How low can the lattice energy of rigid-ion Mn₃NP be, over all crystal structures?

Ions are modelled as classical hard spheres with central point charges: Mn²⁺ of radius 0.85 Å, N³⁻ of radius 1.45 Å and P³⁻ of radius 2.1 Å. Two ions that don't overlap have the energy Z_i Z_j/r, with r in Å, so the unit is e²/(4πε₀ Å), about 14.4 eV. The radii only define a model, which needn't reproduce a real compound. Bound E₀, the infimum of the Ewald energy per formula unit over all periodic arrangements with the composition Mn₃NP, at any density and with any cell.

Bounds are rounded outwards (lower ones down, upper ones up), and the separate crystals' energies up. Gaps come from the printed bounds, as does the final percentage saved, which is rounded up.

Onsager spreads each charge over its ion's surface. By Newton's theorem no pair energy changes, and the total with the self-energies Z²/(2R) is a nonnegative field energy. So E₀ ≥ −(12/0.85 + 9/1.45 + 9/2.1)/2 ≈ −(14.1176 + 6.2069 + 4.2857)/2 ≥ −12.31. Shells of like sign may overlap, since that only lowers their repulsion. So the cations' shells can grow by δ if the anions' shrink by δ. The best δ solves 12/(0.85 + δ)² = 9/(1.45 − δ)² + 9/(2.1 − δ)², and δ = 0.28 gives E₀ ≥ −(12/1.13 + 9/1.17 + 9/1.82)/2 ≈ −(10.6195 + 7.6923 + 4.9451)/2 ≥ −11.63.

The contact distances are Mn–Mn 1.7, Mn–N 2.3, Mn–P 2.95, N–N 2.9, N–P 3.55, P–P 4.2, and the radius ratios are 0.59 and 0.40. Each structure type (or its antitype) below has its free parameters tuned within a range and is shrunk until ions touch. Only the nearest shells are listed.
type | N around Mn | P around Mn | touching, to 0.5% | volume (Å³) | E, at most
tilted perovskite (c/a = 2.3) | 2 at 2.30, 2 at 4.80 | 1 at 2.96, 2 at 3.17 | Mn–N, Mn–P | 94.1 | −9.790
cubic perovskite | 2 at 2.30, 8 at 5.14 | 4 at 3.25, 8 at 5.63 | Mn–N | 97.3 | −9.685
BaNiO₃ (c/a = 1) | 2 at 2.30, 4 at 4.71 | 2 at 2.96, 2 at 3.39 | Mn–N, Mn–P | 89.6 | −9.486
ilmenite (c/a = 2.61) | 1 at 2.30, 1 at 2.33 | 1 at 2.95, 1 at 3.24 | Mn–N, Mn–P, P–P | 114 | −9.401
The first is R-3c (hexagonal axes) with a = 6.569 and c/a = 2.301, P at (0, 0, 1/4), N at (0, 0, 0), Mn at (0.45, 0, 1/4). Separate crystals, (1/2) Mn₃N₂ (corundum type, −10.881 each) + (1/2) Mn₃P₂ (corundum type, −8.475 each), give −9.678.
The tilted perovskite type lies 1.84 above the better smearing bound. No shells overlap in it, so all of that is field energy.

More generally, replace each pair energy by a smooth h_ij(r) that is no larger beyond contact. If the matrix of Fourier transforms ĥ_ij(k) is positive semidefinite, the sum of h over all pairs and self-pairs is a sum of squares over k, so E₀ ≥ −[3h_MnMn(0) + h_NN(0) + h_PP(0)]/2. A semidefinite program takes h_ij as a Gaussian-smoothed pair energy plus a polynomial in r² times a Gaussian, and interval arithmetic verifies it. Its dual is the relaxed optimum, a set of neighbour shells (uncertified, and counted only above 0.02 neighbours) that no crystal need have. Gaps are relative to the best lattice energy found.
method | N touching Mn | P touching Mn | h_MnMn(0), h_NN(0), h_PP(0) | lower bound | gap | seconds (per Gaussian width)
ionic radii | – | – | 4.706, 6.207, 4.286 | −12.31 | 26% | –
shifted radii | – | – | 3.540, 7.692, 4.945 | −11.63 | 19% | –
degree 3 | 4 | 3.81 | 3.2064, 7.0267, 4.8205 | −10.734 | 9.6% | 1.6
degree 7 | 3.52 | 2.54 | 3.136, 6.940, 4.503 | −10.426 | 6.5% | 2.5
degree 15 | 3.53 | 2.52 | 3.131, 6.923, 4.492 | −10.404 | 6.3% | 3.9
degree 23 | 3.53 | 2.53 | 3.130, 6.922, 4.493 | −10.403 | 6.3% | 7.1
So −10.403 ≤ E₀ ≤ −9.790.

nearest shells | relaxed optimum | tilted perovskite type
Mn around Mn | 9.73 at 2.97, 14.1 at 4.46 | 4 at 3.17, 4 at 3.33
N around Mn | 3.53 at 2.30, 10.2 at 4.49 | 2 at 2.30, 2 at 4.80
P around Mn | 2.53 at 2.95, 6.95 at 5.24 | 1 at 2.96, 2 at 3.17
N around N | 6.58 at 3.01, 8.69 at 4.47 | 6 at 4.55, 6 at 6.31
P around N | 7.21 at 3.80, 3.76 at 5.21 | 2 at 3.78, 6 at 4.00
P around P | 5.02 at 5.95, 10 at 7.26 | 6 at 4.55, 6 at 6.31
Without the hard cores between like charges, the gap grows by less than a hundredth of itself.

So forming Mn₃NP from the separate crystals above can save at most 7.5% of their lattice energy.